A lower bound on the ²P° energy of Bi⁷⁴⁺, starting from three moments of the distance between electrons

In Bi⁷⁴⁺, N = 9 electrons move around a fixed nucleus of charge Z = 83. In atomic units their nonrelativistic Hamiltonian is H = Σ h_i + Σ 1/r_ij, with h = −½∇² − Z/r and the second sum over the 36 pairs. We bound E, the lowest energy with total spin S = 1/2, orbital angular momentum L = 1 and odd parity, in the continuum and not just in a basis set. H conserves those and the z components of S and L, so we fix them all. States and levels of H always mean those of this sector. Working is shown rounded, but the final bounds have been verified in interval arithmetic from the exact integrals. Bounds on E are rounded outwards, and the windows between them come from the printed numbers. Some other working uses unrounded values, so its last digits may not match, and a number printed as zero may only be small.

Shells and pairs
The levels of h are −Z²/2n², which is −3444.5 for the K shell (1s) and −861.125 for the L shell (2s and 2p). Call everything orthogonal to them external, or X. There h ≥ −Z²/18 = −383. The lowest occupation of the shells is K²L⁷, with a one-electron energy of −(15/8)Z² = −12916.875. Its only ²P° term comes from the configuration 1s² 2s² 2p⁵.

The mean of any function of r₁₂ in a pair state is a combination of the direct and exchange radial integrals F^k and G^k of its k-th Legendre component. For Z = 1 these are:
integral | r₁₂ | 1/r₁₂ | 1/r₁₂²
F⁰(1s,1s) | 35/16 | 5/8 | 2/3
F⁰(1s,2s) | 1007/162 | 17/81 | 0.09007
G⁰(1s,2s) | −896/19683 | 16/729 | 512/10935
F⁰(1s,2p) | 2549/486 | 59/243 | 0.08833
G¹(1s,2p) | −896/2187 | 112/2187 | 256/3645
F⁰(2s,2s) | 2167/256 | 77/512 | 4/105
F⁰(2s,2p) | 2001/256 | 83/512 | 17/420
G¹(2s,2p) | −837/256 | 45/512 | 3/56
F⁰(2p,2p) | 1815/256 | 93/512 | 11/210
F²(2p,2p) | −165/256 | 45/512 | 2/21

They scale as 1/Z, Z and Z². Here are the pair states at Z = 83, with the mean number of pairs that the ²P° term has in each.
pair | number | integrals | ⟨r₁₂⟩ | ⟨1/r₁₂⟩ | ⟨1/r₁₂²⟩
1s² ¹S | 1 | F⁰ | 0.02636 | 51.88 | 4593
1s2s ¹S | 1 | F⁰ + G⁰ | 0.07434 | 19.24 | 943.0
1s2s ³S | 3 | F⁰ − G⁰ | 0.07544 | 15.60 | 297.9
1s2p ¹P° | 5/2 | F⁰ + (1/3)G¹ | 0.06155 | 21.57 | 769.8
1s2p ³P° | 15/2 | F⁰ − (1/3)G¹ | 0.06484 | 18.74 | 447.2
2s² ¹S | 1 | F⁰ | 0.1020 | 12.48 | 262.4
2s2p ¹P° | 5/2 | F⁰ + (1/3)G¹ | 0.08104 | 15.89 | 401.9
2s2p ³P° | 15/2 | F⁰ − (1/3)G¹ | 0.1073 | 11.02 | 155.8
2p² ¹S | 2/3 | F⁰ + (2/5)F² | 0.08231 | 17.99 | 623.3
2p² ³P | 6 | F⁰ − (1/5)F² | 0.08697 | 13.62 | 229.6
2p² ¹D | 10/3 | F⁰ + (1/25)F² | 0.08511 | 15.37 | 387.1
The pairs 2s² ¹S and 2p² ¹S have the same symmetry. The element between them, −G¹(2s,2p)/√3, is 0.02274 for r₁₂ and −4.212 for 1/r₁₂.

The upper bound
Summed over the pairs, the repulsion is 51.88 + 19.24 + 3·15.60 + (5/2)·21.57 + (15/2)·18.74 + 12.48 + (5/2)·15.89 + (15/2)·11.02 + (2/3)·17.99 + 6·13.62 + (10/3)·15.37 = 592, so the hydrogenic state has the energy −12325. With Z − q in place of Z in its orbitals, it has −(15/8)(Z² − q²) + 7.134(Z − q). That is least at q = 1.90, and gives E ≤ −12331. Hydrogenic orbitals with the separate charges 82.6 for 1s, 80.9 for 2s and 79.4 for 2p, made orthogonal in order of n, give E ≤ −12335.

A first lower bound
Bazley's inequality says that 1/r₁₂ ≥ Π(Π r₁₂ Π)⁻¹Π for any projector Π on pair states. For each pair we may choose Π according to where the other electrons are, since that commutes with everything that acts on the pair. Take Π to project on the KK, KL or LL pair states, whichever makes the number of K electrons 2. The resulting Hamiltonian conserves the occupation of the shells. With two K electrons, each pair within the K and L shells keeps a repulsion of 1/⟨r₁₂⟩. The exception is 2s² ¹S with 2p² ¹S, whose 2 × 2 matrix has to be inverted. That gives them 10.45 and 12.95, with −2.887 between them. All other pairs keep nothing.

In K²L⁷ the repulsion kept is 37.94 + 13.45 + 3·13.26 + (5/2)·16.25 + (15/2)·15.42 + 10.45 + (5/2)·12.34 + (15/2)·9.319 + (2/3)·12.95 + 6·11.50 + (10/3)·11.75 = 475, which gives an energy of −12441. In K²L⁶X, the K and L electrons must have spin 0 or 1. Of such terms, 1s² 2s² 2p⁴ ³P keeps the least repulsion, 37.94 + 13.45 + 3·13.26 + 2·16.25 + 6·15.42 + 10.45 + 2·12.34 + 6·9.319 + (1/3)·12.95 + 4·11.50 + (5/3)·11.75 = 377. In the same way, each other occupation that occurs in the sector has a floor under its energy.
occupation | one-electron energy ≥ | lowest term | repulsion kept | floor
K²L⁶X | −12438 | 1s² 2s² 2p⁴ ³P | 377 | −12061
K²L⁵X² | −11960 | 1s² 2s² 2p³ ⁴S° | 290 | −11670
KL⁷X | −9855 | – | 0 | −9855
KL⁶X² | −9377 | – | 0 | −9377
L⁸X | −7272 | – | 0 | −7272
L⁷X² | −6793 | – | 0 | −6793
Of the remaining occupations that symmetry doesn't rule out, K²L⁴X³ has the lowest floor, −11266.
Every floor is higher, so E ≥ −12442.

Spending the spare energy
The other occupations have energy to spare, and we can trade it for more repulsion in the lowest one. Write V = 1/r₁₂, W = Π(Π r₁₂ Π)⁻¹Π and Q = 1 − Π. Bazley's inequality loses Δ = ΠVΠ − W. For any operator Y, expanding (1 − r₁₂Y)†V(1 − r₁₂Y) ≥ 0 gives V ≥ Y + Y† − Y†r₁₂Y. With Y = (1 − τ)W + τVΠ, that is V ≥ ΠVΠ − (1 − τ)²Δ + τ(QVΠ + ΠVQ). The last term takes the pair out of Π, and we remove it by completing a square with any κ > 0:
V ≥ ΠVΠ − (1 − τ)²Δ − τ²σ²/κ − κQ, where σ² = ΠV²Π − (ΠVΠ)².
The best τ is Δκ/(Δκ + σ²), which recovers τΔ. In return, a pair that is outside Π now attracts with strength κ. We use this only where the other electrons' shells are those of K²L⁷ less a pair in Π, with its own κ and τ for KK, KL and LL pairs, and keep Bazley's inequality elsewhere.

For example, 1s2p ³P° has Δ = 18.74 − 1/0.06484 = 3.31 and σ² = 447.2 − 18.74² = 96.2. For small κ a class of pairs recovers about κΔ²/σ². Q can be divided as well. Let a pair with both electrons external pay κ′ in place of κ. If σ′² is the share of σ² that comes from such states, then σ²/κ becomes (σ² − σ′²)/κ + σ′²/κ′. Finding σ′² takes further exact integrals, beyond the three moments. Summed over the pairs:
pairs | Δ | σ² | σ′² | Δ²/σ²
KK | 13.9 | 1902 | 1320 | 0.10
KL | 51.0 | 2220 | 823 | 1.2
LL | 51.8 | 1676 | 956 | 1.6

Each other occupation pays for every pair whose removal leaves the same shells as removing a pair from K²L⁷. Its spare energy, the height of its floor above −12441, has to cover both that payment and the gain in the bound.
occupation | spare energy | payment
K²L⁶X | 380 | 2κ_KL + 6κ_LL
K²L⁵X² | 772 | κ′_LL
KL⁷X | 2586 | κ_KK + 7κ_KL
KL⁶X² | 3065 | κ′_KL
L⁸X | 5170 | 8κ_KK
L⁷X² | 5648 | κ′_KK

The occupation with the least to spare for each payment is K²L⁶X. A unit of its spare energy buys at first 1.2/2 = 0.59 from KL pairs or 1.6/6 = 0.27 from LL pairs, if κ′ = κ. It pays nothing for KK pairs, so only the other occupations limit κ_KK. We optimize the prices in several forms, to two digits, and note which occupation has the least left over.
form | κ_KK | κ_KL | κ_LL | κ′_KK | κ′_KL | κ′_LL | least left over | gain
all equal | 40 | 40 | 40 | 40 | 40 | 40 | K²L⁶X | 56
only KK pairs | 640 | 0 | 0 | 640 | 0 | 0 | L⁸X | 11
only KK and KL pairs | 630 | 160 | 0 | 630 | 160 | 0 | K²L⁶X | 52
only KK and LL pairs | 640 | 0 | 55 | 640 | 0 | 55 | L⁸X | 44
κ′ = κ in each class | 630 | 75 | 27 | 630 | 75 | 27 | K²L⁶X | 67
all free | 630 | 70 | 26 | 5500 | 2900 | 680 | K²L⁶X | 83

The proof
KK pairs: σ²/κ is 582/630 + 1320/5500 = 1.16, so take τ = 0.92 ≈ 13.9/(13.9 + 1.16). The loss is 0.08²·13.9 + 0.92²·1.16 = 1.07.
KL pairs: σ²/κ is 1397/70 + 823/2900 = 20.2, so take τ = 0.72 ≈ 51.0/(51.0 + 20.2). The loss is 0.28²·51.0 + 0.72²·20.2 = 14.5.
LL pairs: σ²/κ is 720/26 + 956/680 = 29.1, so take τ = 0.64 ≈ 51.8/(51.8 + 29.1). The loss is 0.36²·51.8 + 0.64²·29.1 = 18.6.
So K²L⁷ keeps a repulsion of 592 − 34 = 558, for an energy of −12359. After paying, the lowest other floors are −12061 − 2·70 − 6·26 = −12357 for K²L⁶X, −11670 − 680 = −12350 for K²L⁵X² and −7272 − 8·630 = −12312 for L⁸X.

Result
−12359 ≤ E ≤ −12335. The window of 24 is 4.1% of the hydrogenic state's repulsion, where Bazley's inequality alone left 107.